Consistent marginals for the spin-(1, ½) Heisenberg comb

Each cell n ∈ ℤ has spins aₙ and bₙ of lengths 1 and ½ (ħ = 1), and

H = Σₙ [−aₙ·aₙ₊₁ + 2 aₙ·bₙ].

Bound the ground-state energy per cell, e, by requiring a cluster's density matrix to look translation invariant.

Gaps and percentages come from the printed, rounded numbers, unless stated otherwise.

On the consecutive sites a₁, b₁, a₂, b₂, a₃ (written a₁…a₃), sharing each term equally among its copies gives

K = −(1/2) (a₁·a₂ + a₂·a₃) + a₁·b₁ + a₂·b₂,

whose translates add up to H. The lowest sectors of K begin at −1.637 for total spin 0 (4 multiplets), −2.235 for 1 (9) and −2.73162 for 2 (8). So e ≥ −2.7317 (bounds are verified and rounded outwards). Averaged over translations, the true state has the same reduced density matrix (marginal) on a₁b₁a₂ and a₂b₂a₃, and minimizing ⟨K⟩ under that condition raises the bound to −2.6778. To see what matters, each row below requires one more operator to have the same mean on all its copies in the cluster. Each was picked for its gain and simplicity, from up to 13 tried at that step.

operator | copies' means in the previous optimal density matrix | e ≥ | part of the full gain so far | lost if only this row is dropped (from unrounded values)
aₙ·aₙ₊₁ | 0.78, 0.90 | −2.7167 | 28% | 79%
bₙ·aₙ₊₁ | −0.423, −0.359 | −2.7019 | 55% | 66%
aₙ·bₙ | −0.956, −0.907 | −2.6782 | 99% | 44%

The multipliers of these conditions add terms that cancel between translates. Rounded, they give the certificate

K′ = −1.16 a₁·a₂ + 0.16 a₂·a₃ + 0.36 a₁·b₁ + 1.64 a₂·b₂ − 0.5 b₁·a₂ + 0.5 b₂·a₃.

The lowest sectors of K′ begin at −2.677 for total spin 1, −2.6783 for 2 and −2.673 for 3. So e ≥ −2.6783. The last row's −2.6782 uses the multipliers before rounding, and the full −2.6778 uses all the conditions, in separate certificates.

On a₁…a₄, equal shares give −2.7080, and equal marginals on a₁…a₃ and a₂…a₄ give −2.6641.

operator | copies' means in the previous optimal density matrix | e ≥ | part of the full gain so far | lost if only this row is dropped (from unrounded values)
aₙ·aₙ₊₁ | 0.78, 0.80, 0.90 | −2.6947 | 30% | 22%
bₙ·aₙ₊₁ | −0.398, −0.417, −0.339 | −2.68511 | 52% | 20%
aₙ·bₙ | −0.957, −0.911, −0.924 | −2.6726 | 81% | 31%
bₙ·aₙ₊₂ | −0.38, −0.26 | −2.6693 | 88% | 14%
aₙ·aₙ₊₂ | 0.718, 0.769 | −2.6672 | 93% | 10%
bₙ·bₙ₊₁ | 0.152, 0.158 | −2.6661 | 95% | 5%
(aₙ·bₙ₊₁)(bₙ·aₙ₊₁) | 0.402, 0.379 | −2.6651 | 98% | 2%

Rounded, the multipliers of these conditions give

K″ = −0.28 a₁·a₂ − 0.66 a₂·a₃ − 0.06 a₃·a₄ + 0.18 a₁·b₁ + 0.96 a₂·b₂ + 0.86 a₃·b₃ − 0.18 b₁·a₂ + 0.02 b₂·a₃ + 0.16 b₃·a₄ − 0.18 b₁·a₃ + 0.18 b₂·a₄ − 0.16 a₁·a₃ + 0.16 a₂·a₄ − 0.58 b₁·b₂ + 0.58 b₂·b₃ + 0.1 (a₁·b₂)(b₁·a₂) − 0.1 (a₂·b₃)(b₂·a₃).

The lowest sectors of K″ begin at −2.66751 for total spin 3/2, −2.665 for 5/2 and −2.650 for 7/2. So e ≥ −2.6676. The last row's −2.6651 uses the multipliers before rounding, and the full −2.6641 uses all the conditions, in separate certificates.

Matrix-product states of bond dimension χ give e ≤ −2.615 (χ = 2), −2.6573 (χ = 4), −2.6583 (χ = 8) and −2.6584 (χ = 16 to 32). The best product state found has −2.0000, so the correlation energy is about 0.6584. The table's three lower bounds impose no condition, equal means for the terms of H, and equal marginals. The gap from the third to −2.6584 is given relative to the correlation energy.

best cluster tried of each length | states | no condition | terms of H | marginals | gap | time
a₁b₁a₂ | 18 | −2.792 | −2.792 | −2.792 | 20% | 0.05 s
a₁…b₂ | 36 | −2.733 | −2.733 | −2.733 | 11% | 0.05 s
a₁…a₃ | 108 | −2.7317 | −2.714 | −2.6778 | 2.9% | 0.1 s
a₁…b₃ | 216 | −2.700 | −2.689 | −2.6776 | 2.9% | 0.1 s
a₁…a₄ | 648 | −2.7080 | −2.687 | −2.6641 | 0.87% | 0.3 s
a₁…b₄ | 1296 | −2.688 | −2.675 | −2.6641 | 0.87% | 0.4 s
a₁…a₅ | 3888 | −2.696 | −2.675 | −2.6603 | 0.29% | 7 s

Hence −2.6603 ≤ e ≤ −2.6584. The lower bound comes from the marginals on a₁…a₅, by a separate certificate that is not printed. On a₁…a₅, operators outside H close 89% of the gap left at −2.675.

uncertified mean | optimum on 5 spins | on 9 | trial state
aₙ·aₙ₊₁ | 0.823 | 0.795 | 0.790
aₙ·bₙ | −0.927 | −0.933 | −0.934
bₙ·aₙ₊₁ | −0.403 | −0.382 | −0.379

With coefficient g on O = aₙ·bₙ, equal marginals within a₁…b₄ and freshly optimized trial states with χ ≤ 16 give:

g | e ≥ | e ≤ | product state | gap | ⟨O⟩ at the optimum | in the trial state
0.5 | −1.354 | −1.341 | −1.250 | 14% | −0.775 | −0.775
1 | −1.765 | −1.753 | −1.500 | 4.7% | −0.857 | −0.863
2 | −2.6641 | −2.6584 | −2.0000 | 0.87% | −0.931 | −0.934
3 | −3.6113 | −3.6081 | −2.5000 | 0.29% | −0.960 | −0.962
4 | −4.5789 | −4.5770 | −3.0000 | 0.12% | −0.974 | −0.975